Glauber dynamics of a lattice gas on the square lattice

Every site of the square lattice (each site has 4 neighbours) has a particle (●) or none (○). A configuration's weight has a factor 1/2 per bond with both ends occupied and 3/2 per particle. At rate 1 each site is redrawn given the rest. Bound the generator's least nonzero decay rate Δ, for all large periodic systems whose sides are multiples of 6 cells.

All bounds and ranges are rounded outwards (lower limits down, upper ones up). The percentage width comes from the printed bounds.

Dobrushin's bound. A one-site difference between two coupled copies heals at rate 1. It spreads to a neighbour no faster than its influence, the total variation by which it changes that neighbour's law. So Δ ≥ 1 − Σ influence. Throughout, outside neighbours are treated as independent, even if shared or adjacent, which only adds cases. A site's law, as one neighbour (the partner) changes, with one row for each value of its odds:
other neighbours | odds ●:○ without the partner | P(●) if the partner is ●, ○ | influence
●●● | 3:16 | 3/35, 3/19 | 48/665
●●○ | 3:8 | 3/19, 3/11 | 24/209
●○○ | 3:4 | 3/11, 3/7 | 12/77
○○○ | 3:2 | 3/7, 3/5 | 6/35
Here 1 − (4·6/35) gives Δ ≥ 11/35.

Pairs. Minus the generator is a sum H of projectors hₓ = 1 − (conditional average over site x), which commute unless adjacent, so H² ≥ H + Σ{h,h′} over bonds. Also {h,h′} ≥ −c(h + h′), with c the two sites' maximal correlation given the rest. The largest distinct values:
their odds without each other | joint weights | c²
3:2, 3:2 | [[9,12], [12,8]] | 72²/(21·20·21·20) = 36/1225
So the largest c equals the largest influence, and this gains nothing on Dobrushin.

The coefficient of h may depend on the other sites, which h leaves alone. An exact check shows {h,h′} + ah + a′h′ ≥ 0 with these a, listed by the site's odds without its partner, for partner ●, ○:
3:16 → 0.15, 0.07; 3:8 → 0.18, 0.11; 3:4 → 0.2, 0.14; 3:2 → 0.2, 0.15
Over its bonds, a site's a add up to 4·0.15 = 0.6 amid ●●●●; 0.07 + 3·0.18 = 0.61 amid ●●●○; 2·0.11 + 2·0.2 = 0.62 amid ●●○○; 3·0.14 + 0.2 = 0.62 amid ●○○○; 4·0.15 = 0.6 amid ○○○○. The largest possible sum is 0.62, so Δ ≥ 0.38.

Clusters. A semidefinite program shares the products in H² among the bonds and the connected sets of k sites, so that each set's Σb{h,h′} + Σah is ≥ 0 for every boundary. Then Δ ≥ 1 − Σa, summed over the sets that contain a site.
k | shapes | boundary cases | Δ ≥ (each a constant) | Δ ≥ (each a depends on the neighbours) | unknowns in the latter | seconds
2 | 1 | 10 | 0.314 | 0.401 | 8 | 0.02
3 | 1 | 40 | 0.330 | 0.409 | 27 | 0.04
4 | 3 | 149 | 0.364 | 0.412 | 61 | 0.8
5 | 4 | 663 | 0.399 | 0.415 | 153 | 37
Without the positive products of non-neighbours, k = 5 gives 0.409.

Upper bound. Δ ≤ ⟨H²⟩/⟨H⟩ for any test function. Take Σεₓuₓ, with u = 1, 0 on ●, ○ and ε alternating in sign. With dₓ = hₓuₓ, the ratio is 1 + 2Σ_bonds Re(ε*ε′)⟨dd′⟩/Σ_sites |ε|²⟨d²⟩. Each average lies between its extremes over all boundary conditions of a surrounding patch:
patch | ⟨d²⟩ | ⟨dd′⟩ | Δ ≤
8 sites (0.01 s) | 0.186 to 0.232 | 0.0257 to 0.0367 | 0.557
10 sites (0.01 s) | 0.189 to 0.227 | 0.0263 to 0.0354 | 0.537
14 sites (0.02 s) | 0.194 to 0.22 | 0.0273 to 0.0334 | 0.504
20 sites (0.3 s) | 0.202 to 0.217 | 0.0282 to 0.0315 | 0.481
Per cell, the last is 1 + (−4·0.0282)/(0.217). So 0.415 ≤ Δ ≤ 0.481, a width of 14% of the upper bound.